Bounds on the magnetization curve of the spin-1 Heisenberg antiferromagnet on the star lattice with the short diagonals of its dodecagons, J = (1, 1, 3/4)

Spins 1 sit on the infinite star lattice with the short diagonals of its dodecagons. Its 2D cell has six sites (A1 to A6), and A6(0,−1) is A6 shifted by (0,−1) cells. Each cell's 21 bonds form three symmetry classes:
class 1, J₁ = 1: A1–A2, A1–A4, A2–A4, A3–A5, A3–A6, A5–A6 (making triangles)
class 2, J₂ = 1: A1–A6(0,−1), A2–A5(−1,0), A3–A4 (making dimers)
class 3, J₃ = 3/4: A1–A3, A1–A3(0,−1), A1–A5(−1,0), A1–A5(0,−1), A2–A3, A2–A3(−1,0), A2–A6(−1,0), A2–A6(0,−1), A4–A5, A4–A5(−1,0), A4–A6, A4–A6(0,−1) (short diagonals, making a connected net)
H = Σ J Sᵢ·Sⱼ − h Σ Sᶻᵢ counts each bond once, with ħ = 1. Bound the ground-state energy per site e at every h ≥ 0, and the field h* at which all spins become polarized.

Decimal bounds and ranges are rounded outwards (lower ends down, upper ends up), the cone's coefficient of sin²θ up and its highest h down. Gaps and the trial energy's size come from the rounded bounds.

Let c₁, c₂, c₃ be the mean of ⟨S·S⟩ over each class, and m that of ⟨Sᶻ⟩. Then e = c₁ + (1/2)c₂ + (3/2)c₃ − hm. A piece with total spin T has Tᶻ ≤ T, so any rising line under its levels, plotted against T, is an operator inequality in Tᶻ. Averaged over the piece's symmetry copies, it holds for these means in any state. S₁, S₂, … are a piece's spins as listed, and a sum of spins shares its letter with its quantum number.

The bond A1–A2 has levels −2, −1, 1 at T = 0, 1, 2, so c₁ ≥ max[−2, 2m − 2, 4m − 3].
The bond A1–A6(0,−1) likewise gives c₂ ≥ max[−2, 2m − 2, 4m − 3].
The bond A1–A3 likewise gives c₃ ≥ max[−2, 2m − 2, 4m − 3].
(a) On the tetrahedron {A1, A2, A3, A4}, T = S₁+S₂+S₃+S₄ gives S₁·S₂ + S₁·S₃ + S₁·S₄ + S₂·S₃ + S₂·S₄ + S₃·S₄ = (1/2)T(T+1) − 4. Its lowest level for each T is −4, −3, −1, 2, 6 at T = 0, 1, 2, 3, 4, and Tᶻ averages to 4m. So
  3c₁ + c₂ + 2c₃ ≥ max[−4, 4m − 4, 8m − 5, 12m − 7, 16m − 10].
(b) On the triangular bipyramid {A1, A2, A4, A3, A6(0,−1)}, K = S₄+S₅, L = S₂+S₃+K and T = S₁+L give S₁·L + 2(S₂·S₃ + S₂·K + S₃·K) = (1/2)T(T+1) + (1/2)L(L+1) − K(K+1) − 5. Its lowest level for each T is −10, −10, −7, −2, 5, 14 at T = 0, 1, 2, 3, 4, 5, and Tᶻ averages to 5m. So
  4c₁ + 3c₂ + 7c₃ ≥ max[−10, 15m − 13, 25m − 17, 35m − 23, 45m − 31].
(c) On the triangle {A1, A2, A3}, T = S₁+S₂+S₃ gives S₁·S₂ + S₁·S₃ + S₂·S₃ = (1/2)T(T+1) − 3. Its lowest level for each T is −3, −2, 0, 3 at T = 0, 1, 2, 3, and Tᶻ averages to 3m. So
  c₁ + 2c₃ ≥ max[−3, 3m − 3, 6m − 4, 9m − 6].

Minimizing e under these, with c₁ ≤ 1, c₂ ≤ 1, c₃ ≤ 1 and |m| ≤ 1, gives a broken line:
h | optimal c₁, c₂, c₃ | optimal m | e ≥
0 to 10/11 | −7/11, 3/11, −13/11 | 0 | −25/11
10/11 to 65/22 | −8/55, −28/55, −62/55 | 1/5 | −23/11 − (1/5)h
65/22 to 73/22 | −7/44, −19/44, −23/22 | 1/4 | −171/88 − (1/4)h
73/22 to 85/22 | 0, −1/3, −1 | 1/3 | −5/3 − (1/3)h
85/22 to 115/22 | 8/55, −27/55, −48/55 | 2/5 | −31/22 − (2/5)h
115/22 to 123/22 | 2/11, −4/11, −13/22 | 1/2 | −39/44 − (1/2)h
123/22 to 153/22 | 24/55, −3/11, −23/55 | 3/5 | −18/55 − (3/5)h
153/22 to 15/2 | 16/33, 1/33, −8/33 | 2/3 | 3/22 − (2/3)h
15/2 to 173/22 | 25/44, 5/44, 1/11 | 3/4 | 67/88 − (3/4)h
173/22 to 73/8 | 25/37, 5/37, 7/37 | 29/37 | 38/37 − (29/37)h
above 73/8 | 1, 1, 1 | 1 | 3 − h
As e is concave in h, and its slope is at least −1, only the corners need proof, each by a positive combination of the inequalities. For example:
  h = 0: e = (1/11)(3c₁ + c₂ + 2c₃) + (3/22)(4c₁ + 3c₂ + 7c₃) + (2/11)(c₁ + 2c₃) ≥ −4/11 − 15/11 − 6/11 = −25/11
  h = 115/22: e = (1/11)(3c₁ + c₂ + 2c₃ − 8m) + (3/22)(4c₁ + 3c₂ + 7c₃ − 25m) + (2/11)(c₁ + 2c₃ − 6m) ≥ −5/11 − 51/22 − 8/11 = −7/2
  h = 73/8: e = (3/8)(c₂ − 4m) + (1/8)(3c₁ + c₂ + 2c₃ − 16m) + (5/8)(c₁ + 2c₃ − 9m) ≥ −9/8 − 5/4 − 15/4 = −49/8

Trial states give upper bounds. In the cone state the spins have azimuth 0° at A1, 45° at A2, 180° at A3, 285° at A4, 60° at A5, 105° at A6, advancing by 255° and 300° per cell along the axes, and one polar angle θ. So e ≤ −1.1754 sin²θ + 3 cos²θ − h cos θ, which is least at cos θ ≈ 0.1197 h, up to 1.
State 1 has all spins up: c₁ = 1, c₂ = 1, c₃ = 1 and m = 1, so e ≤ 3 − h.

The pieces are added one at a time below. Gaps are relative to 1.175, the size of the trial energy at h = 0. The last column is what the inequalities allow once e is at most the trial energy, before that is rounded.
h | e ≥ from bonds | with (a) | with (b) | with (c) | e ≤ | gap | m over its saturated value
0 | −6.000 | −3.334 | −2.385 | −2.273 | −1.175 (cone) | 93% | ≤ 0.45
2 | −6.000 | −3.334 | −2.680 | −2.491 | −1.414 (cone) | 92% | ≤ 0.63
4 | −6.000 | −3.500 | −3.140 | −3.010 | −2.133 (cone) | 75% | ≤ 0.78
6 | −6.000 | −4.334 | −4.050 | −3.928 | −3.330 (cone) | 51% | 0.21 to 0.90
8 | −7.000 | −5.334 | −5.275 | −5.244 | −5.007 (cone) | 20% | 0.55 to 1.00

Above h = 73/8 the lower bound equals the polarized state's energy, so h* ≤ 73/8. The cone is lower than that state up to h = 8.350. So 8.350 ≤ h* ≤ 9.125.